Boundary terms in a cluster bound for the extended Hubbard model of poly(azomethine o-phenylene)

An infinite chain of C7H5N units is modelled by one π orbital on each of the sites A, C, D, E, F, G, L (carbon); B (imine nitrogen). Each cell's bonds, with the far end's cell offset in brackets, are of nine types:
  α: A–B, with t = 2.6
  β: C–D, with t = 2.4
  γ: C–L, with t = 2.4
  δ: D–E, with t = 2.4
  ζ: E–F, with t = 2.4
  θ: F–G, with t = 2.4
  ι: G–L, with t = 2.4
  ν: B–C, with t = 2.2
  ξ: D–A(1), with t = 2.2
Coordination numbers are 2 for A, B, E, F, G and L, and 3 for C and D.

  H = Σ_bonds [−t T_ij + V q_i q_j] + Σ_sites [(U/2) q_i² + ε q_i],

with T_ij = Σ_σ (c†_iσ c_jσ + h.c.) and q_i = n_i − 1. Here V = 4 and U = 10; ε = 0 on A, C, D, E, F, G and L; ε = −1.2 on B. Energies are in eV. There is n = 1 electron per site, and e is the ground-state energy per site.

Take the clusters I = C0 D0 E0 F0 G0 L0 and II = C0 D0 E0 A1 B1 C1, with sites numbered 1 to 6 in that order. Sites are named by position, so B1 is site B of cell 1. Which equalities between the means of equivalent operators raise their lower bound on e most, starting from equal weights?

Bounds are rounded outwards (lower ones down, upper ones up), and a tiny safety margin can shift even round values. Gaps and percentages come from the printed numbers.

Averaging a ground state over the lattice's symmetries keeps its energy and gives equivalent terms equal means. So if a cluster operator h has the same total coefficient, for each type of term, as one cell of H − μ Σ q_i, then 8e = ⟨h⟩, which is at least the lowest level λ of h over all sectors of particle number and Sᶻ. Each bound has its own best μ, and a cluster's means refer to a mixture of the lowest states of h with the right density. Cluster I has the bonds β 12, γ 16, δ 23, ζ 34, θ 45, ι 56. Cluster II has the bonds α 45, β 12, δ 23, ν 56, ξ 24. Equal weights on all their symmetric copies give
  h on I = −1.2(T_12 + T_23) − 2.4(T_16 + T_34 + T_45 + T_56) + (5/3) q_1² + 2.5(q_2² + q_3²) + 5(q_4² + q_5² + q_6²) + 2(q_1 q_2 + q_2 q_3) + 4(q_1 q_6 + q_3 q_4 + q_4 q_5 + q_5 q_6) − μ[(1/3) q_1 + 0.5(q_2 + q_3) + (q_4 + q_5 + q_6)],
  h on II = −2.6 T_45 − 1.2(T_12 + T_23) − 2.2(T_24 + T_56) + 5(q_4² + q_5²) + (5/3)(q_1² + q_6²) + 2.5(q_2² + q_3²) + 4(q_2 q_4 + q_4 q_5 + q_5 q_6) + 2(q_1 q_2 + q_2 q_3) − 1.2 q_5 − μ[(q_4 + q_5) + (1/3)(q_1 + q_6) + 0.5(q_2 + q_3)],
and, adding the two λ, e ≥ −2.4176 at μ ≈ −0.59. The largest sector has 400 states. Some of the means that should agree are (uncertified)
  q_1² in I 0.464, q_1² in II 0.125, q_6² in II 0.392;
  q_2² in I 0.381, q_2² in II 0.413;
  q_3² in I 0.423, q_3² in II 0.085;
  T_12 in I 1.170, T_12 in II 0.837;
  q_1 q_2 in I −0.231, q_1 q_2 in II −0.092;
  T_23 in I 1.162, T_23 in II 0.680;
  q_2 q_3 in I −0.212, q_2 q_3 in II −0.061;
  q_1 in I 0.058, q_1 in II 0.010, q_6 in II −0.117;
  q_2 in I −0.034, q_2 in II 0.058;
  q_3 in I 0.039, q_3 in II 0.002.

Upper bounds come from trial states. Uncorrelated sites, filled at random so as to minimize just the on-site terms, have energy 0. A Hartree–Fock state (local spins up to 0.27, hardly any net spin) gives e ≤ −1.7100. Matrix-product states of bond dimension 16, 40 and 100 give e ≤ −1.9648, −2.0010 and −2.0045. A gap is the distance from a lower bound to −2.0045, relative to the energy 2.0045 gained over the uncorrelated sites.

If operators O₁ and O₂ are equivalent in the lattice, a multiple of O₁ − O₂ may be added to h, and the best one forces ⟨O₁⟩ = ⟨O₂⟩. We write Y_ij = Σ_σ (c†_iσ c_jσ + h.c.)(n_i,−σ − n_j,−σ)² and R_kij = c†_k↑ c†_k↓ (c_i↓ c_j↑ + c_j↓ c_i↑) + h.c. For the five types of operator whose means disagree most, among simple ones on up to three orbitals, imposing just the most violated relation gives
  q_1² T_23 in I − q_1² T_23 in II, with mean 0.498: e ≥ −2.3631;
  T_23 in I − T_23 in II, with mean 0.482: e ≥ −2.4048;
  q_3² T_12 in I − q_3² T_12 in II, with mean 0.461: e ≥ −2.3566;
  Y_23 in I − Y_23 in II, with mean 0.414: e ≥ −2.4078;
  q_1² in I − q_1² in II, with mean 0.339: e ≥ −2.3786.
Each step below makes such trials and keeps the best, reoptimizing all coefficients. An arrow is a translation, and ~ another symmetry.
step | O₁ | O₂ | their sites | ⟨O₁⟩, ⟨O₂⟩ before | both after | lower bound | its rise as a share of the starting gap
1 | q_3² T_12 in I | q_3² T_12 in II | E0 C0 D0 → E0 C0 D0 | 0.502, 0.041 | 0.290 | −2.3566 | 15%
2 | q_1² T_23 in I | q_1² T_23 in II | C0 D0 E0 → C0 D0 E0 | 0.552, 0.140 | 0.397 | −2.3304 | 6.3%
3 | q_1 in I | q_6 in II | C0 → C1 | −0.008, −0.149 | −0.078 | −2.3267 | 0.9%
4 | q_2² in II | q_2² in I | D0 → D0 | 0.440, 0.307 | 0.405 | −2.3202 | 1.6%
5 | T_13 in II | T_13 in I | C0 E0 → C0 E0 | 0.160, −0.026 | 0.027 | −2.3172 | 0.7%
6 | R_213 in I | R_213 in II | D0 C0 E0 → D0 C0 E0 | 0.326, 0.215 | 0.273 | −2.3115 | 1.4%
7 | q_3² in I | q_3² in II | E0 → E0 | 0.375, 0.293 | 0.340 | −2.3051 | 1.5%
8 | q_1² in I | q_1² in II | C0 → C0 | 0.453, 0.332 | 0.432 | −2.2925 | 3.1%
9 | q_1² in I | q_6² in II | C0 → C1 | 0.432, 0.347 | 0.403 | −2.2890 | 0.8%

At step 2 the largest mismatch, 0.424 between Y_23 in I and Y_23 in II, would have gained 0.0092, against 0.0262 for the one kept. Steps 1, 2, 5 and 6 bring in operators that h did not contain. Rounded to three decimals, the final certificate, at μ = −0.201, adds to h
  0.187(q_3² T_12 in I − q_3² T_12 in II) + 0.081(q_1² T_23 in I − q_1² T_23 in II) + 0.437(q_1 in I − q_6 in II) + 2.343(q_2² in II − q_2² in I) + 0.143(T_13 in II − T_13 in I) + 1.033(R_213 in I − R_213 in II) + 1.778(q_3² in I − q_3² in II) + 1.239(q_1² in I − q_1² in II) + 0.668(q_1² in I − q_6² in II).
With 0, 1, 2, … electrons the lowest levels are about 41.70, 25.05, 11.27, 1.73, −5.20, −8.91, −10.079, −8.74, −4.63, 2.97, 13.09, 27.27, 44.32 on I; 33.89, 17.05, 3.89, −3.86, −8.231, −8.231, −8.232, −8.232, −7.84, −3.94, 3.28, 15.69, 32.09 on II. The proved minima give e ≥ [−10.0795 − 8.2321]/8 ≥ −2.2890.

Optimizing the weights of H's terms imposes 12 relations and gives −2.2859. Whole families, with S_i the spin at i, P_ij = c†_i↑ c†_i↓ c_j↓ c_j↑ + h.c., X_ij = Σ_σ (c†_iσ c_jσ + h.c.)(n_i,−σ − ½) and S_ij = ½ c†_i σ c_j + h.c. (σ being the Pauli matrices), add to that:
family | more relations | lower bound | share of that gap closed
+ S_k·S_ij | 3 | −2.2775 | 3.0%
+ S_i·S_j | 3 | −2.2780 | 2.8%
+ q_k² S_i·S_j | 3 | −2.2795 | 2.3%
+ q_i² q_j² | 3 | −2.2829 | 1.1%
+ R_kij | 3 | −2.2831 | 1.0%
+ P_ij | 3 | −2.2836 | 0.8%
+ Y_ij | 3 | −2.2841 | 0.6%
+ X_ij | 6 | −2.2852 | 0.2%
+ q_i q_j² | 6 | −2.2853 | 0.2%
+ q_k T_ij | 3 | −2.2857 | 0.1%
+ the families on up to two orbitals together | 26 | −2.2707 | 5.4%
+ the families on up to three orbitals together | 45 | −2.2656 | 7.2%
The first eight families' largest mismatches at the optimized weights are S_2·S_13 in I −0.191 against S_2·S_13 in II −0.294; S_1·S_3 in II 0.096 against S_1·S_3 in I 0.037; q_2² S_1·S_3 in II 0.010 against q_2² S_1·S_3 in I −0.019; q_1² q_3² in II 0.164 against q_1² q_3² in I 0.139; R_213 in I 0.328 against R_213 in II 0.268; P_13 in I −0.002 against P_13 in II −0.034; Y_23 in I 0.888 against Y_23 in II 0.842; X_31 in II 0.065 against X_31 in I 0.031.
The families q_k S_i·S_j, q_k q_i q_j, q_k² T_ij, q_i q_j and T_ij, with nine relations in all, gain next to nothing alone and have no row. The last row took 2 s from a warm start, and the nine chosen relations reach 85% of its gain over their starting point.

The gap 0.2611 of the best bound splits among the terms of H by the difference of their uncertified means:
term | coefficient per site | mean in the bound | in the best trial state | part of the gap
q_i² on A | 0.625 | 0.282 | 0.336 | 0.034
q_i² on B | 0.625 | 0.425 | 0.339 | −0.054
q_i on B | −0.15 | 0.079 | 0.123 | −0.007
q_i² on D | 0.625 | 0.406 | 0.391 | −0.009
q_i² on F | 0.625 | 0.360 | 0.351 | −0.006
q_i² on L | 0.625 | 0.374 | 0.354 | −0.013
T_ij on α bonds | −0.325 | 1.031 | 1.607 | −0.187
q_i q_j on α bonds | 0.5 | −0.154 | −0.268 | −0.057
T_ij on β bonds | −0.3 | 1.150 | 1.102 | 0.014
q_i q_j on β bonds | 0.5 | −0.206 | −0.190 | 0.008
T_ij on γ bonds | −0.3 | 1.401 | 1.156 | 0.074
q_i q_j on γ bonds | 0.5 | −0.242 | −0.191 | 0.026
T_ij on δ bonds | −0.3 | 1.120 | 1.155 | −0.011
T_ij on ζ bonds | −0.3 | 1.384 | 1.228 | 0.047
q_i q_j on ζ bonds | 0.5 | −0.222 | −0.195 | 0.014
T_ij on θ bonds | −0.3 | 1.112 | 1.187 | −0.023
q_i q_j on θ bonds | 0.5 | −0.179 | −0.187 | −0.004
T_ij on ι bonds | −0.3 | 1.119 | 1.227 | −0.032
q_i q_j on ι bonds | 0.5 | −0.184 | −0.195 | −0.006
T_ij on ν bonds | −0.275 | 1.581 | 0.590 | 0.273
q_i q_j on ν bonds | 0.5 | −0.307 | −0.105 | 0.101
T_ij on ξ bonds | −0.275 | 0.871 | 0.598 | 0.075
q_i q_j on ξ bonds | 0.5 | −0.124 | −0.104 | 0.010
Four smaller terms, not listed, make up −0.006.

Result: −2.2656 ≤ e ≤ −2.0045 eV, a gap of 13%. The lower bound comes from adding the families on up to three orbitals together, by a separate certificate that is not shown. The best mean-field energy found, −1.7100, is too high by 0.2945 to 0.5556.